Second-order bounds on the π population of C4 in cyclobutenedione

Cyclobutenedione, C₄H₂O₂, is the planar ring C(O)–C(O)–CH–CH, numbered 1 to 4 in that order, with O5 on C1 and O6 on C2. The ring atoms lie on a circle in the yz plane, with z pointing from its centre to the middle of C1–C2 and numbers increasing from +z towards +y, and outside bonds are radial. Its bonds, and their symmetric copies, are C1–C2 = 1.58, C2–C3 = 1.51, C3–C4 = 1.36, C1–O5 = 1.19 and C–H = 1.09 Å. Ĥ is the Coulomb Hamiltonian of 6 π electrons (36 more are frozen) in 6 orbitals: π₁² π₂² π₃² of Hartree–Fock (RHF) in cc-pVDZ, and the 3 virtual π combinations closest to the STO-3G space. Its rounded integrals define a finite-basis problem, not the continuum one. Energies are in Eh, with totals counted from E(RHF) = −302.320 Eh. The Fock levels are π₁ −0.612 (23% each on C1 and C2), π₂ −0.539 (34% each on O5 and O6), π₃ −0.425 (37% each on C3 and C4), π₄ 0.151 (33% each on C3 and C4), π₅ 0.177 (27% each on C1 and C2) and π₆ 0.392 (25% each on C1 and C2). Percentages are uncertified weights of orbitals on atoms and, below, of vectors in excitations i → a of the RHF determinant (only the largest are listed).

ψ is the lowest of 92 ¹A₁ states (in C₂v), and A is the π population of C4, the number of electrons in its atomic orbital, averaged over its C₂v images. Operators are projected on these states. Atomic orbitals are the valence STO-3G functions, projected on the active orbitals and Löwdin-orthogonalized. Enclose ⟨A⟩ in ψ with a width quadratic in the error of the trial states φ: configuration interaction truncated by excitation rank. A sharp floor under the second level may be used. Bounds are rounded outwards. Widths are taken from the printed bounds; other table entries, intermediate steps and diagnostics use unrounded values.

As exceptions, shares of the width and ratios quoted in the text come from the printed numbers. The bound s on the sine of φ's angle to ψ is rounded up.

The one-electron matrix of A has the rounded eigenvalues 0 (×4), 0.5 (×2). Filling the unrounded ones from either end with 3 pairs gives A₋ = 0 ≤ A ≤ A₊ = 2. The second ¹A₁ level (40% π₃ → π₅), rounded down, is β = 0.286. A verified Cholesky factorization of Ĥ − β plus a rank-one term proves that only ψ lies below it (this step needs the whole matrix, and is not timed below). Let E and a be the means in φ, r = (Ĥ − E)φ, σ = ‖r‖ and f = (A − a)φ. By Temple and Eckart, the sine of φ's angle to ψ is at most s = σ/√(σ² + (β − E)²).

For x ⊥ φ, subtracting [Ĥ, |x⟩⟨φ| − |φ⟩⟨x|] from A leaves ⟨A⟩ unchanged since ψ is an eigenstate (the hypervirial theorem). In φ, the mean becomes a′ = a − 2⟨r, x⟩ and the spread ρ = ‖f − Kx‖, where K is Ĥ − E projected off φ. Splitting ψ along and across φ then puts ⟨A⟩ between a′ ∓ 2sρ + s²(A∓ − a′ ∓ 2σ‖x‖), and solving Kx ≈ f removes the term linear in s.

CISDTQ has E = −0.0763 and σ = 0.01293, so s = 0.01293/√(0.01293² + 0.3623²) ≈ 0.0357. It has a = 0.91970, ‖f‖ = 0.2053 and ⟨r, f⟩ = 6.73×10⁻⁷. On f, K has mean 0.45439 and root mean square 0.46571, so the best multiple is x = (0.45439/0.46571²) f = 2.10 f, with ρ = 0.2053×√(1 − (0.45439/0.46571)²) ≈ 0.0450. With x minimizing ρ among m vectors f, Kf, …:
m | ms | ρ | ‖x‖ | a′ | 2sρ | lower | upper
0 | – | 0.205 | 0 | 0.91970 | 0.0146 | 0.903 | 0.936
1 | 0.7 | 0.0450 | 0.430 | 0.91970 | 0.00321 | 0.9153 | 0.9243
2 | 2 | 0.0200 | 0.462 | 0.91978 | 0.00142 | 0.9171 | 0.9226
4 | 3 | 0.00509 | 0.473 | 0.91974 | 0.000363 | 0.9181 | 0.9215
8 | 5 | 0.000347 | 0.475 | 0.91975 | 2.48×10⁻⁵ | 0.9185 | 0.9212
16 | 7 | 2.92×10⁻⁷ | 0.475 | 0.91975 | 2.09×10⁻⁸ | 0.9185 | 0.9212

At m = 8 the bounds are 0.91975 − 2.48×10⁻⁵ − 0.00127×(0.920 + 0.012) and 0.91975 + 2.48×10⁻⁵ + 0.00127×(1.080 + 0.012). The two terms in ρ are then 1.8% of the width, against 88% at m = 0. The last x is 77% π₃ → π₅ and 9.4% π₁ → π₅, and its largest contributions to a′ − a are 2.9×10⁻⁵ (π₁² π₂² π₃² → π₄² π₅² π₆²), 1.6×10⁻⁵ (π₁² π₂² π₃ → π₄² π₅ π₆²) and 3.4×10⁻⁶ (π₁ π₂² π₃² → π₄² π₅ π₆²).

Diagonalization gives 0.9198, from which these errors are counted. Each row uses the first m within 15% of its best width, and the last column divides its width by 0.0214, the distance from RHF's 0.8984 to the uncertified true 0.9198 (A₋ or A₊ marks a bound no better than that):
φ | dimension | σ | s | error of a | of the last a′ | width at m = 0 | m used | lower | upper | relative width
RHF | 1 | 0.256 | 0.667 | −0.021 | 0.0050 | 1.6 | 2 | 0.3 | 1.6 | 61
CISD | 30 | 0.0822 | 0.224 | −0.0029 | −0.00014 | 0.30 | 4 | 0.86 | 0.99 | 6.1
CISDT | 62 | 0.0803 | 0.219 | −0.0019 | −0.00018 | 0.29 | 4 | 0.86 | 0.98 | 5.6
CISDTQ | 87 | 0.0129 | 0.0357 | −4.9×10⁻⁵ | −2.4×10⁻⁶ | 0.033 | 8 | 0.9185 | 0.9212 | 0.13
CISDTQ5 | 91 | 0.0115 | 0.0317 | −3.0×10⁻⁵ | −2.8×10⁻⁶ | 0.029 | 8 | 0.9187 | 0.9209 | 0.10

From CISD to CISDTQ5, s falls 7.1-fold, the plain width 10-fold and the corrected one 59-fold. The RHF value, 0.89839, is first excluded by CISDTQ, and CISDTQ5 proves that correlation in this space raises ⟨A⟩ by 0.0203 to 0.0226. Of the uncertified shift, 0.0214, changes of occupation (chiefly π₁ −0.048, π₂ −0.060, π₃ −0.077, π₄ +0.079 and π₅ +0.068) supply 0.0040. The other 0.0174 is off-diagonal, A_pq times the density matrix, with its largest terms from π₃–π₅ (2×0.142×0.0638 ≈ 0.018) and π₁–π₅ (2×0.0643×(−0.0256) ≈ −0.0033).